Replacing the long-range repulsion in a C₁₂H₁₂ non-Kekulé diradical with one hexagon by a short-range lower bound

The molecule is C₁₂H₁₂, with the SMILES [CH2]C(=C)c1cccc([CH2])c1C=C. Its 12 carbons, numbered in that order, have one π orbital each, and the 12 bonds are 1–2–3, 4–5–6–7–8–9, 10–11–12, 2–4, 4–10 and 8–10. The Hamiltonian is H = −t Σ hᵢⱼ + U Σ nᵢ↑nᵢ↓ + Σ Vᵢⱼ(nᵢ − 1)(nⱼ − 1), where hᵢⱼ = Σσ (c†ᵢσ cⱼσ + h.c.) hops along a bond. Here t = 2.4 eV and U = 11.26 eV. The geometry is idealized as flat, with bonds of 1.4 Å, regular rings, radial bonds from the rings and 120° angles in the chains; 1–2–4–5 and 4–10–11–12 are trans. The last sum has each pair of atoms once. At r Å apart, Vᵢⱼ is Ohno's form U/√(1 + (Ur/14.4)²) rounded to 0.01 eV, which at the shortest distances gives 7.59 eV at 1.40 Å, 5.25 eV at 2.425 Å and 4.68 eV at 2.80 Å.

E₀ is the lowest energy of this finite Pariser–Parr–Pople model with 12 π electrons. How much of the repulsion can a short-range model keep, while staying below it as an operator?

Bounds are rounded outwards (lower ones down, upper ones up), and the uniform repulsion W is rounded down. Errors come from the printed numbers.

Up to one-body terms the repulsion is ½Σᵢⱼ Vᵢⱼnᵢnⱼ, with Vᵢᵢ = U. Some of its rows are:
atom 1: 11.26, 7.59, 5.25, 5.25, 3.67, 2.87, 2.77, 3.28, 2.77, 4.68, 5.25, 3.67
atom 2: 7.59, 11.26, 7.59, 7.59, 5.25, 3.67, 3.28, 3.67, 2.87, 5.25, 4.68, 3.28
atom 3: 5.25, 7.59, 11.26, 5.25, 4.68, 3.28, 2.77, 2.87, 2.31, 3.67, 3.28, 2.51
atom 4: 5.25, 7.59, 5.25, 11.26, 7.59, 5.25, 4.68, 5.25, 3.67, 7.59, 5.25, 3.67
atom 5: 3.67, 5.25, 4.68, 7.59, 11.26, 7.59, 5.25, 4.68, 3.28, 5.25, 3.67, 2.87
atom 6: 2.87, 3.67, 3.28, 5.25, 7.59, 11.26, 7.59, 5.25, 3.67, 4.68, 3.28, 2.77

Put xᵢ = nᵢ − 1, so that Σxᵢ = 0; all eigenvalues below are on such neutral vectors. If V − W is positive semidefinite on them, dropping ½x·(V − W)x can only lower the energy. This is Onsager's argument, and it leaves the repulsion W and a one-body potential. The simpler model's ground state, tried in the full H, also gives an upper bound. A uniform on-site W can be as large as V's least eigenvalue, 1.611 eV, whose charge pattern is (0.07, −0.30, 0.11, 0.49, −0.29, 0.23, −0.25, 0.39, −0.10, −0.50, 0.20, −0.06). With W = 1.61 eV, the dropped term's mean in H's numerical ground state is spread over V's eigenvectors as follows.

eigenvalue v | ⟨x²⟩ along it | ½(v − 1.61)⟨x²⟩
1.611 | 0.7770 | 0.0004
2.173 | 0.5778 | 0.163
2.487 | 0.6189 | 0.271
2.864 | 0.5402 | 0.339
3.548 | 0.5085 | 0.493
4.995 | 0.2887 | 0.489
6.112 | 0.2662 | 0.599
7.339 | 0.2314 | 0.663
8.408 | 0.1453 | 0.494
14.730 | 0.0926 | 0.607
17.369 | 0.0636 | 0.501

A small semidefinite program then chooses, for each of three ranges, a W that is positive semidefinite on neutral vectors and makes that mean nearly least, and V − W ⪰ 0 is checked exactly after rounding. The longest-ranged W is not shown. The table has each entry where some W isn't 0.

atom or pair | V | W on-site | W up to one bond
1 | 11.26 | 5.20 | 3.87
2 | 11.26 | 0.54 | 4.63
3 | 11.26 | 5.09 | 5.74
4 | 11.26 | 1.28 | 3.75
5 | 11.26 | 1.57 | 4.25
6 | 11.26 | 2.13 | 5.11
7 | 11.26 | 2.20 | 4.04
8 | 11.26 | 0.97 | 3.96
9 | 11.26 | 4.02 | 4.93
10 | 11.26 | 1.58 | 3.79
11 | 11.26 | 1.43 | 4.22
12 | 11.26 | 4.14 | 4.75
1–2 | 7.59 | 0 | 1.40
2–3 | 7.59 | 0 | 1.91
2–4 | 7.59 | 0 | 1.23
4–5 | 7.59 | 0 | 1.04
4–10 | 7.59 | 0 | 1.07
5–6 | 7.59 | 0 | 1.69
6–7 | 7.59 | 0 | 1.60
7–8 | 7.59 | 0 | 1.04
8–9 | 7.59 | 0 | 1.54
8–10 | 7.59 | 0 | 1.15
10–11 | 7.59 | 0 | 1.04
11–12 | 7.59 | 0 | 1.64

Each interacting model's energy is certified by Barta's inequality in Lieb's cone of spin-reflection-positive states, in about 13 s. The best determinant found, which breaks spin symmetry with |n↑ − n↓| up to 0.72, gives −23.455 eV, which is 1.400 eV above the last row's upper bound. Errors are measured from that bound, as shares of this correlation energy.

W | largest eigenvalue of V − W | dropped term's mean in H's state | Σ⟨nᵢ↑nᵢ↓⟩ in the simpler model | E₀ ≥ | E₀ ≤ | lower bound's error
none (Hartree) | 17.37 | 7.928 | degenerate | −34.570 | – | 694%
uniform on-site | 15.76 | 4.619 | 2.49 | −30.317 | −23.762 | 390%
on-site | 14.73 | 3.446 | 2.30 | −28.832 | −24.184 | 284%
up to one bond | 10.56 | 1.726 | 2.21 | −26.740 | −24.667 | 135%
up to two bonds | 7.30 | 0.928 | 2.14 | −25.857 | −24.768 | 72%
all of V | 0.00 | 0.000 | 2.06 | −24.856 | −24.855 | –

Cutting V off in the fluctuations x, while keeping the one-body potential, isn't safe. Taking U alone or U and the bonds' Vᵢⱼ as W leaves least eigenvalues of −9.65 and −11.65 eV in V − W, and gives energies of about −14.329 and −33.450 eV, the first of which is above E₀.